Weighted clusters for the spin-1/2 Heisenberg model in a field on a five-coordinated tetragonal net, J = (1, 0.3, 1), h = 0.5

Spins 1/2 sit on an infinite five-coordinated tetragonal net. Its 3D cell has eight sites (A1 to A8), and A8(1,0,1) is A8 shifted by (1,0,1) cells. Each cell's 20 bonds form three symmetry classes:
class 1, J₁ = 1: A1–A7, A2–A8(1,0,1), A3–A4, A5–A6 (making dimers)
class 2, J₂ = 0.3: A1–A3, A1–A3(0,1,0), A2–A5, A2–A5(0,−1,0), A4–A8, A4–A8(1,0,0), A6–A7, A6–A7(1,0,0) (making chains)
class 3, J₃ = 1: A1–A2, A1–A2(0,0,−1), A3–A5(−1,−1,0), A3–A5(−1,−1,−1), A4–A6, A4–A6(0,0,−1), A7–A8(0,1,0), A7–A8(0,1,1) (making chains)
H = Σ J Sᵢ·Sⱼ − h Σ Sᶻᵢ counts each bond once, with h = 0.5 and ħ = 1. Bound the ground-state energy per site, e.

Bounds are rounded outwards (lower ones down, upper ones up). Unless stated otherwise, gaps and percentages come from the printed numbers.

Let c₁, c₂, c₃ be the means of ⟨S·S⟩ over each class and m that of ⟨Sᶻ⟩ over the sites. Then e = 0.5 c₁ + 0.3 c₂ + c₃ − 0.5 m. Let each bond take the field (5/36)|J| from each end. One bond splits by its total Sᶻ, with levels −0.75, 0.25, 1/9, 7/18 in classes 1 and 3; −0.225, 0.075, 1/30, 7/60 in class 2. Term by term, e ≥ −(3/2) × 0.75 − 0.225 = −1.3500.

Any state bounds e from above. These repeat a unit along the given cell vectors, perhaps with commuting or disjoint gates on top, so that interval arithmetic can evaluate them on the infinite lattice.
optimized unit | repeated by | e ≤
eight unentangled spins | (1,0,0) (0,1,0) (0,0,1) | −0.4142
eight spins with 20 commuting gates exp(−iθSᶻSᶻ), one a bond, in local axes | (1,0,0) (0,1,0) (0,0,1) | −0.5432
two 12-site clusters | (1,0,0) (0,1,0) (0,0,3) | −0.5217
two 12-site clusters joined by six 4-site gates | (1,0,0) (0,1,1) (0,1,−2) | −0.5570

For Anderson's cluster bound, spread one cell's total couplings, 4 for c₁, 2.4 for c₂, 8 for c₃ and −4 for m, over the matching terms in a cluster, to make an operator W. Averaged over its symmetry copies, ⟨W⟩ = 8e in the ground state, so e ≥ λ/8 for its lowest eigenvalue λ. The weights can be tuned, and other terms added with weights that cancel over equivalent places, since neither changes that average. These are six of 50 clusters tried with tuned weights, each the best trade-off of bound and simplicity in its size range, except V, picked as a weaker contrast:
I, A1 with its five neighbours: A1, A7, A3(0,1,0), A3, A2(0,0,−1), A2
II, A1 with its five neighbours and two further sites: A1, A7, A3(0,1,0), A3, A2(0,0,−1), A2, A8(0,1,0), A4(0,1,0)
III, a class-2 bond with seven of its eight neighbours and one further site: A1, A3, A4, A7, A2(0,0,−1), A2, A5(−1,−1,0), A3(0,1,0), A5(−1,−1,−1), A8(1,0,0)
IV, a hexagon with five of its 18 neighbours and one further site: A1, A2, A5, A3(1,1,0), A5(0,0,−1), A2(0,0,−1), A6, A7, A8(1,0,0), A6(0,0,−1), A4, A3
V, a hexagon with six of its 18 neighbours: A1, A2, A1(0,0,1), A7(0,0,1), A8(0,1,1), A7, A6, A3(0,1,1), A5, A4(0,1,1), A3(0,1,0), A6(0,0,1)
VI, a class-1 bond with its eight neighbours and four further sites: A1, A7, A6, A3(0,1,0), A3, A6(−1,0,0), A2, A8(0,1,0), A2(0,0,−1), A8(0,1,1), A4, A5(−1,0,0), A8(1,0,0), A2(−1,1,0)

The table has certified lower bounds on e, with the number of free weights in brackets. The gap is from a row's best bound to the best trial state's energy, relative to that energy's magnitude, 0.5570.
cluster | sites | bonds by class | equal weights | tuned weights | added pair terms | added three-site terms | gap | seconds
I | 6 | 1+2+2 | −0.8417 | −0.6880 (7) | −0.6880 (11) | none free | 24% | 0.3
II | 8 | 2+3+3 | −0.8699 | −0.6754 (12) | −0.6518 (30) | −0.6499 (50) | 17% | 1
III | 10 | 3+3+4 | −0.7888 | −0.6684 (16) | −0.6486 (54) | −0.6455 (114) | 16% | 14
IV | 12 | 5+5+6 | −0.7149 | −0.6553 (24) | −0.6406 (106) | not run | 15% | 15
V | 12 | 4+6+4 | −0.8288 | −0.7178 (9) | −0.7118 (31) | −0.7116 (63) | 28% | 8
VI | 14 | 5+6+6 | −0.7807 | −0.6513 (12) | −0.6340 (42) | not run | 14% | 38
On VI, tuned weights close 58% of the gap from −0.7807 and added pair terms 7.7%. The 10 sites of III beat the 12 of V by 0.0661.

Number the sites of VI from 1 to 14. Each row's terms share its weight evenly.
for | terms | equal weight | mean in a ground state of that W | tuned weight
c₁ | 1–2 | 0.8 | −0.111 | 3.13
c₁ | 5–11, 6–12 | 1.6 | −0.295 | 0.45
c₁ | 9–13, 10–14 | 1.6 | −0.639 | 0.42
c₂ | 1–4, 2–3 | 0.8 | −0.075 | 1
c₂ | 1–5, 2–6 | 0.8 | −0.081 | 1.2
c₂ | 11–13, 12–14 | 0.8 | −0.069 | 0.2
c₃ | 1–7, 2–8 | 8/3 | −0.618 | 3.65
c₃ | 1–9, 2–10 | 8/3 | −0.311 | 3.95
c₃ | 3–11, 4–12 | 8/3 | −0.645 | 0.4
m | 1, 2 | −4/7 | −0.056 | −2.4
m | 3, 4 | −4/7 | 0.196 | −0.1
m | 5, 6 | −4/7 | 0.433 | −0.05
m | 7, 8 | −4/7 | 0.063 | −0.57
m | 9, 10 | −4/7 | 0.019 | −0.66
m | 11, 12 | −4/7 | −0.137 | −0.12
m | 13, 14 | −4/7 | −0.017 | −0.1
Equal weights let c₃ be −0.645 on 3–11 but −0.311 on the equivalent 1–9. Tuning gives these two terms the weights 0.20 and 2.0, and both means become −0.419 in a mixture of the tuned W's lowest states. For total Sᶻ = −2, −1, 0, 1, 2, W's lowest levels are −5.0789, −5.2104, −5.2112, −5.2103, −5.2087, and no other sector goes below the least of them. With these rounded weights, interval Cholesky factorization proves W ≥ −5.2113, so e ≥ −0.6515. The table's −0.6513 comes from a separate certificate, with the weights tuned to seven decimals.

That optimum still tells apart operators that the lattice makes equivalent. Added terms equalize the sets (a), (b) and (c) in turn, each the best of up to four tried, using seven of the 30 further free weights.
set | added terms | mean just before its turn | weight
(a) | SˣSˣ + SʸSʸ on 1–3, 2–4 | 0.075 | 0.605
(a) | SˣSˣ + SʸSʸ on 1–11, 2–12 | −0.005 | −0.041
(a) | SˣSˣ + SʸSʸ on 3–7, 4–8 | −0.114 | −0.449
(a) | SˣSˣ + SʸSʸ on 9–11, 10–12 | 0.015 | −0.115
(b) | Sᶻ₁Sᶻ₃, Sᶻ₂Sᶻ₄ | 0.059 | 0.715
(b) | Sᶻ₁Sᶻ₁₁, Sᶻ₂Sᶻ₁₂ | −0.006 | −0.071
(b) | Sᶻ₄Sᶻ₈, Sᶻ₃Sᶻ₇ | −0.079 | −0.437
(b) | Sᶻ₉Sᶻ₁₁, Sᶻ₁₀Sᶻ₁₂ | 0.013 | −0.207
(c) | SˣSˣ + SʸSʸ on 1–6, 2–5 | 0.052 | 0.128
(c) | SˣSˣ + SʸSʸ on 5–13, 6–14 | −0.120 | −0.128
The 16 earlier weights are now 3.467, 0.087, 0.446, 1.539, 0.822, 0.039, 3.806, 4.134, 0.06, −2.524, −0.097, −0.041, −0.555, −0.657, −0.015, −0.111. With this rounding, W ≥ −5.1168, so e ≥ −0.6396, a gain of 0.0119. With unrounded weights, the three steps bring 41%, 45% and 14% of the gain. The table's −0.6340 comes from a separate certificate, with all 42 free weights tuned to seven decimals.

The best lower bound is the table's entry for VI with added pair terms, whose certificate isn't printed. So −0.6340 ≤ e ≤ −0.5570, which is 0.1428 to 0.2198 below the unentangled state's −0.4142. Diagonalizing 16 sites with periods (1,0,1) (1,0,−1) (0,1,1) gives an uncertified −0.6140.
uncertified mean | optimum of cluster VI | best trial state | difference × coefficient in e
c₁ | −0.3361 | −0.3272 | 0.0045
c₂ | −0.1045 | −0.0473 | 0.0172
c₃ | −0.4147 | −0.3537 | 0.0610
m | 0.0397 | 0.0511 | −0.0057
The last column adds up to 0.0770, which is cluster VI's gap.

Retuning cluster IV, without added terms, at other values of h gives these bounds, beside its uncertified means:
h | e ≥ | c₁ | c₂ | c₃ | m
0.1 | −0.6444 | −0.34 | −0.14 | −0.43 | 0.01
0.3 | −0.6480 | −0.34 | −0.14 | −0.43 | 0.03
0.7 | −0.6669 | −0.33 | −0.13 | −0.42 | 0.07
0.9 | −0.6826 | −0.32 | −0.12 | −0.41 | 0.08
1.3 | −0.7224 | −0.29 | −0.11 | −0.39 | 0.12
Used as a trial state at another h, the original ground state has energy e + (−m)(h − 0.5), which can't be below that row's bound. Since e ≤ −0.5570, h = 1.3 gives m ≤ (−0.7224 + 0.5570)/(−0.8) ≤ 0.207 and h = 0.1 gives m ≥ (−0.6444 + 0.5570)/0.4 ≥ −0.219.